Casimir bounds for spins 2 on a polyhedron of 14 triangles and 4 quadrilaterals

All 13 sites have spin s = 2. H = Σ J Sᵢ·Sⱼ over 29 bonds:
J = 1 on the path 1–2–…–13, 1–5, 1–6, 1–7, 2–4, 2–8, 3–8, 3–10, 4–12, 5–12, 5–13, 6–13, 7–9, 7–13, 9–11, 9–13, 10–12, 11–13
Bound E₀, the lowest of its 1.2×10⁹ energies, by splitting H into solvable pieces.

Bounds, including those in the coupled state's steps, are rounded outwards (lower ones down, upper ones up). Gaps, the slack and its shares come from the printed numbers.

If H is a sum of pieces, E₀ is at least the sum of their lowest eigenvalues. S(A) sums the spins on the sites A, so S(A)² = Σ s(s+1) + 2Σ Sᵢ·Sⱼ. Two such spins of sizes a and b, coupled to c (written a ⊗ b → c), have S(A)·S(B) = [c(c+1) − a(a+1) − b(b+1)]/2. Images are under the 4 symmetries generated by (4 8)(5 7)(9 12) and (1 10)(2 3)(4 8)(5 9)(6 11)(7 12).

Minimizing each bond, E₀ ≥ −29×2×(2 + 1) = −174. That would need S₁₃·S(5,6,7,9,11,12) = −6×6 = −36, below its minimum −26.

A star is a site with some of its neighbours. A linear program shares the couplings among stars:
  0.5 S₁₃·S(5,6,7,9,11,12) ≥ −0.5×2×(12 + 1) = −13
  0.5 S₅·S(1,4,6,12,13) ≥ −0.5×2×(10 + 1) = −11; likewise S₇·S(1,6,8,9,13), S₉·S(7,8,10,11,13) and S₁₂·S(4,5,10,11,13)
  0.5 S₁·S(2,5,6,7) ≥ −0.5×2×(8 + 1) = −9; likewise S₁₀·S(3,9,11,12)
  0.5 S₂·S(1,3,4,8) ≥ −0.5×2×(8 + 1) = −9; likewise S₃·S(2,4,8,10)
  0.5 S₄·S(2,3,5,12) ≥ −0.5×2×(8 + 1) = −9; likewise S₈·S(2,3,7,9)
  0.5 S₆·S(1,5,7,13) ≥ −0.5×2×(8 + 1) = −9; likewise S₁₁·S(9,10,12,13)
Pairs in several pieces get their full J: 2×0.5 = 1 on 1–2, 1–5, 1–6, 2–3, 2–4, 4–5, 5–6, 5–12, 5–13, 6–13 (and pairs equivalent by symmetry). So E₀ ≥ −13 − 4×11 − 2×9 − 2×9 − 2×9 − 2×9 = −129. No weights do better: ⟨Sᵢ·Sⱼ⟩ = −5 on 1–2, 1–6, 6–13; −4 on 1–5, 2–3, 5–6, 5–13; −4.5 on 2–4, 4–5; −5.5 on 5–12 (and images) obeys all such inequalities at this energy. But it makes S(4,5,12)² = 18 + 2×(−2×4.5 − 5.5) = −11, below its minimum 0.

Adding triangles:
  0.5 S₁₃·S(5,7,9,12) ≥ −0.5×2×(8 + 1) = −9
  0.5 S₁·S(2,5,7) ≥ −0.5×2×(6 + 1) = −7; likewise S₁₀·S(3,9,12)
  0.5 S₂·S(1,4,8) ≥ −0.5×2×(6 + 1) = −7; likewise S₃·S(4,8,10)
  0.25 S(1,5,6)² ≥ 0; likewise S(1,6,7)², S(9,10,11)² and S(10,11,12)²
  0.25 S(2,3,4)² ≥ 0; likewise S(2,3,8)²
  0.5 S(4,5,12)² ≥ 0; likewise S(7,8,9)²
  0.25 S(5,6,13)² ≥ 0; likewise S(6,7,13)², S(9,11,13)² and S(11,12,13)²
Pairs in several pieces get their full J: 2×0.5 = 1 on 1–2, 1–5, 1–6, 2–3, 2–4, 5–6, 5–13, 6–13 (and pairs equivalent by symmetry). Subtract the squares' s(s+1) terms, 10.5×6 = 63. So E₀ ≥ −9 − 2×7 − 2×7 − 63 = −100. Bicliques such as S(1,13)·S(5,6,7) gain nothing.

Any state's mean energy bounds E₀ from above. A collinear state with 2, 3, 5, 7, 9, 12 down frustrates 1–6, 2–3, 5–12, 6–13, 7–9, 10–11, 11–13 and gives −22×4 + 7×4 = −60. In a coupled state Sᵢ acts as gᵢS(A) (projection theorem), with g = 1 at first. Joining A to B adds the energy K times the product S(A)·S(B), where K = Σ J gᵢgⱼ over the bonds between them:
  Align S(4,8,13) to 6: g = 1/3.
  Align S(5,7) to 4: g = 1/2.
  Align S(9,12) to 4: g = 1/2.
  S(9,12) with S₁₁, 4 ⊗ 2 → 3: product (12 − 20 − 6)/2 = −7, K = 2×1×(1/2) = 1, energy −7; g scales by (20 − 7)/12 = 13/12 and −1/12.
  S(5,7) with S₆, 4 ⊗ 2 → 3: product (12 − 20 − 6)/2 = −7, K = 2×1×(1/2) = 1, energy −7; g scales by (20 − 7)/12 = 13/12 and −1/12.
  S₂ with S(5,6,7), 2 ⊗ 3 → 5: product (30 − 6 − 12)/2 = 6, K = 0, energy 0; g scales by (6 + 6)/30 = 2/5 and 3/5.
  S₁ with S(2,5,6,7), 2 ⊗ 5 → 3: product (12 − 6 − 30)/2 = −12, K = 1×(2/5) + 2×1×(13/40) + 1×(−1/20) = 1, energy −12; g scales by (6 − 12)/12 = −1/2 and 3/2.
  S₃ with S(9,11,12), 2 ⊗ 3 → 5: product (30 − 6 − 12)/2 = 6, K = 0, energy 0; g scales by (6 + 6)/30 = 2/5 and 3/5.
  S(3,9,11,12) with S₁₀, 5 ⊗ 2 → 3: product (12 − 30 − 6)/2 = −12, K = 1×(2/5) + 2×1×(13/40) + 1×(−1/20) = 1, energy −12; g scales by (30 − 12)/12 = 3/2 and −1/2.
  S(1,2,5,6,7) with S(3,9,10,11,12), 3 ⊗ 3 → 6: product (42 − 12 − 12)/2 = 9, K = 1×(3/5)×(3/5) + 2×1×(39/80)×(39/80) = 2673/3200, energy < 7.518; g scales by 1/2 and 1/2.
  S(1,2,3,5,6,7,9,10,11,12) with S(4,8,13), 6 ⊗ 6 → 0: product (0 − 42 − 42)/2 = −42, K = 4×1×(3/10)×(1/3) + 8×1×(39/160)×(1/3) + 2×1×(−3/80)×(1/3) = 1.025, energy −43.05.
So E₀ ≤ −2×7 − 2×12 + 7.518 − 43.05 = −73.532, with S = 0.

method | certified E₀ | relative gap to −77.271
29 bonds | ≥ −174.000 | 125%
+ 249 stars | ≥ −129.000 | 67%
+ 14 triangles | ≥ −100.000 | 29%
+ 25 bicliques | ≥ −100.000 | 29%
+ mixtures of S(A)², S(B)², S(A)·S(B) on pairs, ≤ 6 connected sites, stars or bicliques (0.7 s) | ≥ −83.577 | 8.2%
SDP, ⟨O†O⟩ ≥ 0 for O linear in the spins (29 moments, <0.1 s) | ≥ −100.085 | 30%
SDP, O quadratic (913 moments, 1 s) | ≥ −78.208 | 1.2%
collinear | ≤ −60.000 | 22%
coupled | ≤ −73.532 | 4.8%
matrix-product state (80 multiplets kept, S = 1, 7 s) | ≤ −77.271 | 0

Uncertified ⟨Sᵢ·Sⱼ⟩, averaged over images, in the matrix-product state (coupled state in brackets): −4.66 (−4.80) on 1–2, −3.81 (−3.90) on 1–5, −0.69 (0.60) on 1–6, 3.35 (3.24) on 2–3, −4.37 (−4.20) on 2–4, −3.07 (−3.41) on 4–5, −2.21 (−3.50) on 5–6, −0.31 (2.14) on 5–12, −2.99 (−3.41) on 5–13, −1.74 (0.53) on 6–13. The last split's slack, −77.271 + 100 = 22.729, divides among its pieces by how far their means in that state (from unrounded correlations) exceed their minima:
piece | mean | minimum | share with images
0.5 S(4,5,12)² | 2.54 | 0 | 22%
0.25 S(1,5,6)² | 1.15 | 0 | 20%
0.25 S(5,6,13)² | 1.03 | 0 | 18%
0.25 S(2,3,4)² | 1.8 | 0 | 16%
0.5 S₁₃·S(5,7,9,12) | −6.0 | −9 | 13%
0.5 S₁·S(2,5,7) | −6.14 | −7 | 8%
0.5 S₂·S(1,4,8) | −6.70 | −7 | 3%